Second-order bounds on the dipole moment μ_y of methyl nitrate

Methyl nitrate, CH₃NO₃, has the SMILES CO[N+](=O)[O-], whose order numbers its heavy atoms. The conformer taken has these (x, y, z) in Å and their images under x → −x: C1 (0, 0.08, 1.04), O2 (0, 0.81, −0.20), N3 (0, −0.03, −1.34), O4 (0, −1.23, −1.16), O5 (0, 0.60, −2.38), H on C1 (−0.90, −0.54, 1.13), H on C1 (0, 0.86, 1.79). Ĥ is the Coulomb Hamiltonian of 26 electrons (14 more are frozen) in 15 orbitals: 8a′² 9a′² 10a′² 11a′² 1a″² 12a′² 13a′² 2a″² 14a′² 15a′² 3a″² 16a′² 4a″² of Hartree–Fock (RHF) in cc-pVDZ, and the lowest 2 of the 8 virtual combinations closest to the STO-3G space. Its rounded integrals define a finite-basis problem, not the continuum one. Energies are in Eh, with totals counted from E(RHF) = −318.491 Eh. The Fock levels are 8a′ −1.432 (60% on O2), 9a′ −1.022 (32% on C1), 10a′ −0.886 (26% on O4), 11a′ −0.803 (26% on O4), 1a″ −0.778 (45% on N3), 12a′ −0.762 (39% on O5), 13a′ −0.655 (37% on O2), 2a″ −0.651 (36% on C1), 14a′ −0.591 (33% on C1), 15a′ −0.523 (49% on O4), 3a″ −0.519 (52% on O2), 16a′ −0.512 (64% on O5), 4a″ −0.477 (54% on O5), 5a″ 0.135 (47% on N3) and 17a′ 0.328 (41% on O2). Percentages are uncertified weights of orbitals on atoms and, below, of vectors in excitations i → a of the RHF determinant (only the largest are listed).

ψ is the lowest of 2150 ¹A′ states (in Cs), and A is the dipole moment μ_y, Σqy over all charges q, about the centre of nuclear charge (in D). Operators are projected on these states. Enclose ⟨A⟩ in ψ with a width quadratic in the error of the trial states φ: the normalized Møller–Plesset wavefunctions through a given order. A sharp floor under the second level may be used. Bounds are rounded outwards. Widths are taken from the printed bounds; other table entries, intermediate steps and diagnostics use unrounded values.

As exceptions, shares of the width and ratios quoted in the text come from the printed numbers. The bound s on the sine of φ's angle to ψ is rounded up.

The one-electron matrix of A has the rounded eigenvalues −5.22, −3.63, −3.37, −3.07, −2.65, −2.56, −2.01, −1.8, 0.01, 0.33, 1.29, 2.3, 5.71, 5.99, 6.45, and the frozen electrons add 3.16. Filling the unrounded ones from either end with 13 pairs gives A₋ = −26.2 ≤ A ≤ A₊ = 16.5. The second ¹A′ level (54% 3a″ → 5a″), rounded down, is β = 0.226. A verified Cholesky factorization of Ĥ − β plus a rank-one term proves that only ψ lies below it (this step needs the whole matrix, and is not timed below). Let E and a be the means in φ, r = (Ĥ − E)φ, σ = ‖r‖ and f = (A − a)φ. By Temple and Eckart, the sine of φ's angle to ψ is at most s = σ/√(σ² + (β − E)²).

For x ⊥ φ, subtracting [Ĥ, |x⟩⟨φ| − |φ⟩⟨x|] from A leaves ⟨A⟩ unchanged since ψ is an eigenstate (the hypervirial theorem). In φ, the mean becomes a′ = a − 2⟨r, x⟩ and the spread ρ = ‖f − Kx‖, where K is Ĥ − E projected off φ. Splitting ψ along and across φ then puts ⟨A⟩ between a′ ∓ 2sρ + s²(A∓ − a′ ∓ 2σ‖x‖), and solving Kx ≈ f removes the term linear in s.

Order 4 has E = −0.0822 and σ = 0.01486, so s = 0.01486/√(0.01486² + 0.3082²) ≈ 0.0482. It has a = −0.214, ‖f‖ = 4.496 and ⟨r, f⟩ = 0.00213. On f, K has mean 0.51073 and root mean square 0.54521, so the best multiple is x = (0.51073/0.54521²) f = 1.72 f, with ρ = 4.496×√(1 − (0.51073/0.54521)²) ≈ 1.57. With x minimizing ρ among m vectors f, Kf, …:
m | ms | ρ | ‖x‖ | a′ | 2sρ | lower | upper
0 | – | 4.50 | 0 | −0.214 | 0.433 | −0.71 | 0.26
1 | 11 | 1.57 | 7.72 | −0.221 | 0.152 | −0.44 | −0.03
2 | 25 | 1.05 | 8.77 | −0.222 | 0.101 | −0.39 | −0.08
4 | 41 | 0.344 | 9.91 | −0.220 | 0.0331 | −0.32 | −0.14
8 | 73 | 0.0503 | 10.2 | −0.219 | 0.00484 | −0.29 | −0.17
16 | 110 | 0.000940 | 10.2 | −0.218 | 9.05×10⁻⁵ | −0.28 | −0.17
32 | 150 | 2.12×10⁻⁷ | 10.2 | −0.218 | 2.04×10⁻⁸ | −0.28 | −0.17

At m = 8 the bounds are −0.219 − 0.00484 − 0.00232×(25.98 + 0.30) and −0.219 + 0.00484 + 0.00232×(16.72 + 0.30). The two terms in ρ are then 8.1% of the width, against 89% at m = 0. The last x is 56% 4a″ → 5a″, 17% 3a″ → 5a″ and 7.2% 15a′ → 17a′, and its largest contributions to a′ − a are 0.0036 (3a″ → 5a″), 0.0018 (1a″ 3a″ → 5a″²) and −0.0015 (1a″ 4a″ → 5a″²).

Diagonalization gives −0.21837, from which these errors are counted. Each row uses the first m within 15% of its best width, and the last column divides its width by 0.110, the distance from RHF's −0.108 to the uncertified true −0.218 (A₋ or A₊ marks a bound no better than that):
φ | dimension | σ | s | error of a | of the last a′ | width at m = 0 | m used | lower | upper | relative width
RHF | 1 | 0.328 | 0.824 | 0.11 | −0.0011 | 43 | 0 | A₋ | A₊ | 390
order 1 | 196 | 0.121 | 0.377 | 0.092 | −0.0019 | 14 | 4 | −4.7 | 2.9 | 69
order 2 | 2150 | 0.0547 | 0.177 | 0.036 | 6.3×10⁻⁵ | 4.6 | 8 | −1.1 | 0.4 | 14
order 3 | 2150 | 0.0282 | 0.0914 | 0.016 | 2.6×10⁻⁵ | 2.1 | 8 | −0.46 | −0.06 | 3.6
order 4 | 2150 | 0.0149 | 0.0482 | 0.0043 | 2.7×10⁻⁵ | 0.97 | 8 | −0.29 | −0.17 | 1.1
order 6 | 2150 | 0.00445 | 0.0145 | −0.00072 | 3.5×10⁻⁸ | 0.28 | 16 | −0.2239 | −0.2148 | 0.083
order 8 | 2150 | 0.00144 | 0.00466 | −0.00066 | −2.1×10⁻⁷ | 0.086 | 16 | −0.21895 | −0.21799 | 0.0087

For RHF the commutator gains less than 15%. From order 1 to order 8, s falls 81-fold, the plain width 160-fold and the corrected one 7900-fold. The RHF value, −0.107903, is first excluded by order 4, and order 8 proves that correlation in this space lowers ⟨A⟩ by 0.11008 to 0.11105 D. ⟨A⟩ is negative, as order 3 is the first to prove. Of the uncertified shift, −0.110, changes of occupation (chiefly 1a″ −0.019, 15a′ −0.020, 4a″ −0.059, 5a″ +0.098 and 17a′ +0.047) supply −0.061. The other −0.049 is off-diagonal, A_pq times the density matrix, with its largest terms from 15a′–17a′ (2×1.49×(−0.0386) ≈ −0.12), 3a″–5a″ (2×1.42×0.0275 ≈ 0.078) and 3a″–4a″ (2×1.71×(−0.0106) ≈ −0.036).

Changing O2–N3 from 1.42 Å (moving its two sides rigidly), with new orbitals, order 8 gives:
O2–N3 | RHF | range | s | m | ρ | a′ | lower | upper
1.20 Å | 0.14 | [−25.2, 15.7] | 0.0025 | 16 | 0.00046 | 0.09526 | 0.09510 | 0.09536
1.70 Å | −0.27 | [−27.2, 18.9] | 0.029 | 8 | 0.043 | −0.570 | −0.595 | −0.550
1.90 Å | −0.29 | [−27.8, 20.5] | 0.060 | 8 | 0.053 | −0.73 | −0.84 | −0.64
2.30 Å | −0.22 | [−29, 23.8] | 0.15 | 8 | 0.12 | −0.9 | −1.5 | −0.3

So ⟨A⟩ falls at each step up to 1.90 Å, and it has opposite signs at 1.20 Å and 1.42 Å.